Stability against breakup of p μ⁺ e⁻ e⁻

Four point charges move in continuous three-dimensional space, with H = Σ pᵢ²/2mᵢ + Σᵢ<ⱼ qᵢqⱼ/rᵢⱼ and ħ = 1. Particles 1 to 4 are p, μ⁺, e⁻, e⁻, with charges +1, +1, −1, −1 and masses 1836.15, 206.77, 1, 1 in electron masses, so that energies are in hartree. Only Coulomb forces act, and nothing decays. E is the bottom of the spectrum, at zero total momentum, with identical particles symmetric in space. Labels such as 13 name groups of particles. Is there a bound state, and by how much?

All bounds are rounded outwards (lower ones down, upper ones up), with T and the required −V rounded up. Percentages come from the printed numbers and, except the first trial function's, are rounded down.

By the HVZ theorem the continuum starts at the lowest breakup into two fragments. A trial energy proves binding only against lower bounds on those. A fragment with no attraction counts as 0, and a pair with attraction −g/r and ν = 1/mᵢ + 1/mⱼ has −g²/(2ν). Triples are bounded below by a verified local energy (Barta) or by their pairs. Upper bounds come from Gaussians or from their own breakups. Rounded outwards:
13 (p e⁻), 14: g = 1, ν = 1/1836.15 + 1, energy [−0.49973, −0.49972]
23 (μ⁺ e⁻), 24: g = 1, ν = 1/206.77 + 1, energy [−0.49760, −0.49759]
123 (p μ⁺ e⁻), 124: [−0.59111, −0.58948], at least 17% below its pair 13
134 (p e⁻ e⁻): [−0.53002, −0.52744], at least 5.5% below its pair 13
234 (μ⁺ e⁻ e⁻): [−0.52777, −0.52505], at least 5.5% below its pair 23

The breakups, up to symmetry, are:
fragments | their charges | energy
13 + 24 | 0, 0 | [−0.99733, −0.99731]
123 + 4 | +1, −1 | [−0.59111, −0.58948]
134 + 2 | −1, +1 | [−0.53002, −0.52744]
234 + 1 | −1, +1 | [−0.52777, −0.52505]
12 + 34 | +2, −2 | 0
The lowest is 13 + 24.

A first trial function is exp(−Σ aᵢⱼrᵢⱼ²), with a₁₃ = a₁₄ = 0.12, a₂₃ = a₂₄ = 0.12 and the rest zero. Its kinetic energy is (3/2)Σaν ≈ (3/2)(2 × 0.12 × 1.001 + 2 × 0.12 × 1.005) ≈ 0.722. Each ⟨1/r⟩ is √(8/(πΩ)), where Ω is the pair's resistance in a network of conductances aᵢⱼ: Ω₁₂ = 8.333, Ω₁₃ = Ω₁₄ = 6.250, Ω₂₃ = Ω₂₄ = 6.250, Ω₃₄ = 8.333. The potential energy is 0.5528 − 2 × 0.6383 − 2 × 0.6383 + 0.5528 ≈ −1.448. The total, about −0.726, is 27% short of −0.99733.

Sums of such Gaussians, symmetrized and with every aᵢⱼ locally optimized as a random search adds terms, under a growing cap on their widths, give in ball arithmetic the upper bounds U. Margins are relative, and rounded down.
Gaussians | U | margin below −0.99733 | seconds
1 | −0.871 | −12.7% | 0.03
3 | −1.007 | 0.969% | 0.09
8 | −1.110 | 11.2% | 0.6
20 | −1.13893 | 14.1% | 1.4
60 | −1.14819 | 15.1% | 3.1
200 | −1.15003 | 15.3% | 13

U first passes −0.99733 with three Gaussians. The system is bound, by at least 0.152. A separate comparison with the clamped-nuclei curve of H₂ gives E ≥ −1.1531, so the binding energy is at most 0.156.

In the last trial state (⟨1/r⟩ is rounded so as to raise the energy, and ⟨r⟩ is uncertified):
pairs | qᵢqⱼ | ⟨1/r⟩ | ⟨r⟩ | ⟨r⟩ of the pair alone
12 | +1 | 0.68213 | 1.51 | –
13, 14 | −1 | 0.88932 | 1.61 | 1.50
23, 24 | −1 | 0.88632 | 1.61 | 1.51
34 | +1 | 0.56922 | 2.24 | –
Its potential energy is thus V ≤ −2.2999, and its kinetic energy is found to be T ≤ 2.4118/m₁ + 2.3908/m₂ + 0.56853/m₃ + 0.56853/m₄. For other masses the same state, best dilated, gives E ≤ −V²/(4T). That proves binding if it's below each breakup whose fragments don't have opposite charges, since a 1/r tail binds any that do. For example:
change | T | E ≤ | those breakups ≥ | verdict
m₂ × 0.5 | 1.1615 | −1.1385 | −0.9950 (13 + 24) | bound
m₂ × 0.9 | 1.1513 | −1.1486 | −0.9971 (13 + 24) | bound
m₂ × 1.1 | 1.1489 | −1.1510 | −0.9976 (13 + 24) | bound
m₂ × 2 | 1.1442 | −1.1557 | −0.9986 (13 + 24) | bound
m₃ × 0.5 | 1.7185 | −0.7694 | −0.7492 (14 + 23) | bound
m₃ × 0.9 | 1.2132 | −1.0899 | −0.9478 (14 + 23) | bound
m₃ × 1.1 | 1.0983 | −1.2040 | −1.0473 (13 + 24) | bound
m₃ × 2 | 0.86568 | −1.5275 | −1.4966 (13 + 24) | bound
At the original masses it's enough that −V ≥ 2.1419 > √(4 × 1.1500 × 0.99733). The repulsions add up to at most 1.252 and can only raise thresholds, so they could all be 12% stronger.